The best order of 6 unequal ions in a quartic well

6 classical particles move on the x axis: 3 of kind A (charge q = 1, trap energy 0.25x⁴) and 3 of kind B (charge q = 2, trap energy 0.5x⁴). A pair at distance r adds qq′/r. Find the order in the ground state, and enclose its energy E₀.

Bounds, including the cost of other orders, are rounded outwards (lower ones down, upper ones up), and the closest rival's energy down and its slack up. Percentages come from the printed bounds.

In a fixed order each pair energy is convex in x′ − x, so it lies above its tangent at trial positions, a constant force qq′/r². The particles then decouple. With G the net force on one from the others, minimizing qx⁴/4 − Gx gives E ≥ E_trial − Σ [qx⁴/4 − Gx + ¾(G⁴/q)^(1/3)] for that whole order. Take ABAABB at −1.8026, −1.1384, −0.4706, 0.0736, 0.7679, 1.5878. For each later particle, a row gives the distance, the pair energy and the force on that particle.
A₁ | 0.6642, 3.0111412, 4.53349 | 1.332, 0.7507508, 0.56363 | 1.8762, 0.5329922, 0.28408 | 2.5705, 0.7780587, 0.30269 | 3.3904, 0.5899009, 0.17399
B₂ | 0.6678, 2.9949087, 4.48474 | 1.212, 1.650165, 1.36152 | 1.9063, 2.0983056, 1.10072 | 2.7262, 1.4672438, 0.5382
A₃ | 0.5442, 1.8375597, 3.37663 | 1.2385, 1.6148567, 1.30388 | 2.0584, 0.9716284, 0.47203
A₄ | 0.6943, 2.8805992, 4.14893 | 1.5142, 1.3208295, 0.8723
B₅ | 0.8199, 4.8786437, 5.95029
particle | G | qx³ | slack
A₁ | −5.85788 | −5.85731 | 1.7×10⁻⁸
B₂ | −2.95169 | −2.95063 | 7.2×10⁻⁸
A₃ | −0.10417 | −0.10422 | 2.0×10⁻⁹
A₄ | 0.001 | 0.0004 | 8.7×10⁻⁶
B₅ | 0.90593 | 0.90562 | 1.4×10⁻⁸
B₆ | 8.00681 | 8.00603 | 2.0×10⁻⁸
The rows' pair energies sum to 5.6628438 + 8.2106231 + 4.4240448 + 4.2014287 + 4.8786437, and the trap adds 6.8434646. The minimum for ABAABB is therefore in [34.221039, 34.221049].

trial for ABAABB | lower | upper | gap/E₀
equal spacing 0.7 from −1.95, matched to the equilibrium | 27.5 | 34.8 | 21%
equilibrium rounded to 0.1 | 31.2 | 34.3 | 9.1%
equilibrium rounded to 0.01 | 34.173 | 34.222 | 0.14%
equilibrium rounded to 0.001 | 34.2173 | 34.2211 | 0.011%

The closest rival, ABABBA, taken at −1.796, −1.127, −0.442, 0.275, 1.128, 1.799, has the unbalanced forces 0.0015, 0.014, −0.0067, −0.0085, 0.0168, −0.009, so it can't go below its energy less its slack, 34.22612 − 0.00016 = 34.22596. Certifying all 10 orders (up to reflection) at their equilibria, in interval arithmetic, took 0.02 s.
rank | order | spacings | E, at least
1 | ABAABB | 0.66, 0.67, 0.54, 0.69, 0.82 | 34.221048
2 | ABABBA | 0.67, 0.68, 0.72, 0.85, 0.67 | 34.22612
3 | ABABAB | 0.67, 0.68, 0.71, 0.68, 0.66 | 34.2913
4 | ABBAAB | 0.67, 0.85, 0.70, 0.53, 0.65 | 34.324
5 | AABABB | 0.51, 0.65, 0.71, 0.71, 0.82 | 34.331
6 | BAAABB | 0.64, 0.51, 0.53, 0.69, 0.81 | 34.335
7 | AABBBA | 0.52, 0.66, 0.90, 0.86, 0.67 | 34.378
8 | BAABAB | 0.65, 0.52, 0.69, 0.67, 0.65 | 34.395
9 | AABBAB | 0.52, 0.65, 0.89, 0.69, 0.66 | 34.437
10 | AAABBB | 0.51, 0.50, 0.68, 0.89, 0.83 | 34.483
The first equilibrium's energy is at most 34.221049. So 34.221048 ≤ E₀ ≤ 34.221049, and the ground state is ABAABB. Any inequivalent order costs at least 0.0050 more, about 0.015% of E₀.